Hydrogen in a magic-angle cone with a harmonic potential: hypervirial bounds

In atomic units, H = −½∇² − 1/r + 0.0002r² acts in the 3D continuum region r < 8, cos θ > 1/√3, with ψ = 0 at r = 8 and ψ = 0 on the cone. Use moments of the density to locate E, the lowest level with the angular factor 3cos²θ − 1, and its force on the wall at r = R = 8, meaning −∂E/∂R at fixed potential. Levels are counted within that sector.

Bounds, including intermediate ones, are rounded outwards (lower ones down, upper ones up), and the e at which the search starts is rounded down. Gaps come from the printed numbers.

With r = 8x and e = 128E, u = r × (radial function) obeys −u″ + Qu = eu, where Q = 6/x² − 16/x + (1024/625)x². Let ∫u² dx = 1 and w = u′(1)². For g(0) = 0, the commutator with g∂ + ∂g gives ⟨Dg⟩ = g(1)w, where Dg = ½g‴ + 2(e − Q)g′ − Q′g. So
  g = x: w = 2e + 16⟨1/x⟩ − (4096/625)⟨x²⟩
  g = x²: w = 4e⟨x⟩ − 12⟨1/x⟩ + 48 − (6144/625)⟨x³⟩
  g = x³: w = 6e⟨x²⟩ − 21 + 80⟨x⟩ − (8192/625)⟨x⁴⟩
  g = x⁴: w = 8e⟨x³⟩ − 24⟨x⟩ + 112⟨x²⟩ − (2048/125)⟨x⁵⟩
  g = x⁵: w = 10e⟨x⁴⟩ − 18⟨x²⟩ + 144⟨x³⟩ − (12288/625)⟨x⁶⟩
  g = x⁶: w = 12e⟨x⁵⟩ + 176⟨x⁴⟩ − (14336/625)⟨x⁷⟩
  g = x⁷: w = 14e⟨x⁶⟩ + 33⟨x⁴⟩ + 208⟨x⁵⟩ − (16384/625)⟨x⁸⟩
  g = x⁸: w = 16e⟨x⁷⟩ + 84⟨x⁵⟩ + 240⟨x⁶⟩ − (18432/625)⟨x⁹⟩
If Dg > 0 inside and g(1) ≤ 0, the two sides have opposite signs, so no level has that e. Dg is linear in e, so checking two energies excludes all between. The windows below are placed knowing the levels, from local-energy bounds.

The term 0.0002r² is at least 0. Removing the wall at r = 8 lowers every level, to the Coulomb level n = 2 + 1 = 3, so E ≥ −1²/(2·3²) ≥ −0.05556. The search therefore starts at e = −8.

g = x − 3x² + 2x³ has g(1) = 0 and
  x·Dg = e(2x − 12x² + 12x³) + 52 − 186x + 160x² − (4096/625)x³ + (18432/625)x⁴ − (16384/625)x⁵.
At e = −8 that is 52 − 202x + 256x² − (64096/625)x³ + (18432/625)x⁴ − (16384/625)x⁵, which stays above 2.5 on 0 < x < 1, coming closest near x = 0.58.
At e = −4 that is 52 − 194x + 208x² − (34096/625)x³ + (18432/625)x⁴ − (16384/625)x⁵, which stays above 0.42 on 0 < x < 1, coming closest near x = 0.58.
This excludes −8 ≤ e ≤ −4.

g = 2x − 11x² + 73x³ − 170x⁴ + 152x⁵ − 46x⁶ has g(1) = 0 and
  x·Dg = e(4x − 44x² + 438x³ − 1360x⁴ + 1520x⁵ − 552x⁶) + 164 − 2061x + 9920x² − (13618192/625)x³ + (13747584/625)x⁴ − (5658016/625)x⁵ + (69632/25)x⁶ − (1867776/625)x⁷ + (659456/625)x⁸.
At e = −4 that is 164 − 2077x + 10096x² − (14713192/625)x³ + (17147584/625)x⁴ − (9458016/625)x⁵ + (124832/25)x⁶ − (1867776/625)x⁷ + (659456/625)x⁸, which stays above 1.3 on 0 < x < 1, coming closest near x = 0.25.
At e = 1 that is 164 − 2057x + 9876x² − (13344442/625)x³ + (12897584/625)x⁴ − (4708016/625)x⁵ + (55832/25)x⁶ − (1867776/625)x⁷ + (659456/625)x⁸, which stays above 0.18 on 0 < x < 1, coming closest near x = 0.61.
This excludes −4 ≤ e ≤ 1.

g = x − 16x² + 228x³ − 1470x⁴ + 4079x⁵ − 5431x⁶ + 3456x⁷ − 847x⁸ has g(1) = 0 and
  x·Dg = e(2x − 64x² + 1368x³ − 11760x⁴ + 40790x⁵ − 65172x⁶ + 48384x⁷ − 13552x⁸) + 208 − 5556x + 53520x² − (148792846/625)x³ + (367208304/625)x⁴ − (527997776/625)x⁵ + (16794612/25)x⁶ − (177172752/625)x⁷ + (77858816/625)x⁸ − (56623104/625)x⁹ + (15611904/625)x¹⁰.
At e = 17 that is 208 − 5522x + 52432x² − (134257846/625)x³ + (242258304/625)x⁴ − (94604026/625)x⁵ − (10903488/25)x⁶ + (336907248/625)x⁷ − (66131184/625)x⁸ − (56623104/625)x⁹ + (15611904/625)x¹⁰, which stays above 1.2 on 0 < x < 1, coming closest near x = 0.75.
At e = 26 that is 208 − 5504x + 51856x² − (126562846/625)x³ + (176108304/625)x⁴ + (134839724/625)x⁵ − (25567188/25)x⁶ + (609067248/625)x⁷ − (142361184/625)x⁸ − (56623104/625)x⁹ + (15611904/625)x¹⁰, which stays above 0.55 on 0 < x < 1, coming closest near x = 1.
This excludes 17 ≤ e ≤ 26.

Local-energy bounds show that the lowest level is the only one between e = 1 and 17, with the next Δ ≈ 43.3 higher. For each degree of g, linear programs extend chains of excluded windows inwards from those two values until the steps become small, each aimed part of the way to the known level and checked exactly. On what is left, any g with g(1) = 1 puts w between the extremes of Dg.
degree | new windows | e ≥ | e ≤ | gap/Δ | w ≥ | w ≤ | seconds
4 | 0 | 1 | 17 | 0.37 | 27 | 63 | 0.07
6 | 1 | 1 | 17 | 0.37 | 28 | 63 | 0.1
8 | 11 | 5.6 | 8.5 | 0.067 | 37.6 | 43.6 | 0.3
10 | 13 | 6.29 | 6.60 | 0.0072 | 38.95 | 39.60 | 0.5
12 | 19 | 6.5193 | 6.5232 | 9.0e-5 | 39.4360 | 39.4442 | 0.8
The best of these give 0.050932 ≤ E ≤ 0.050963, and the force w/(2R³) = w/1024 lies between 0.0385117 and 0.0385198.

The eigenfunction has e ≈ 6.52, ⟨1/x⟩ ≈ 1.8057, ⟨x⟩ ≈ 0.59835 and ⟨x²⟩ ≈ 0.38055 (uncertified), so the first relation reads w ≈ 13.04 + 28.89 − 2.49 ≈ 39.4.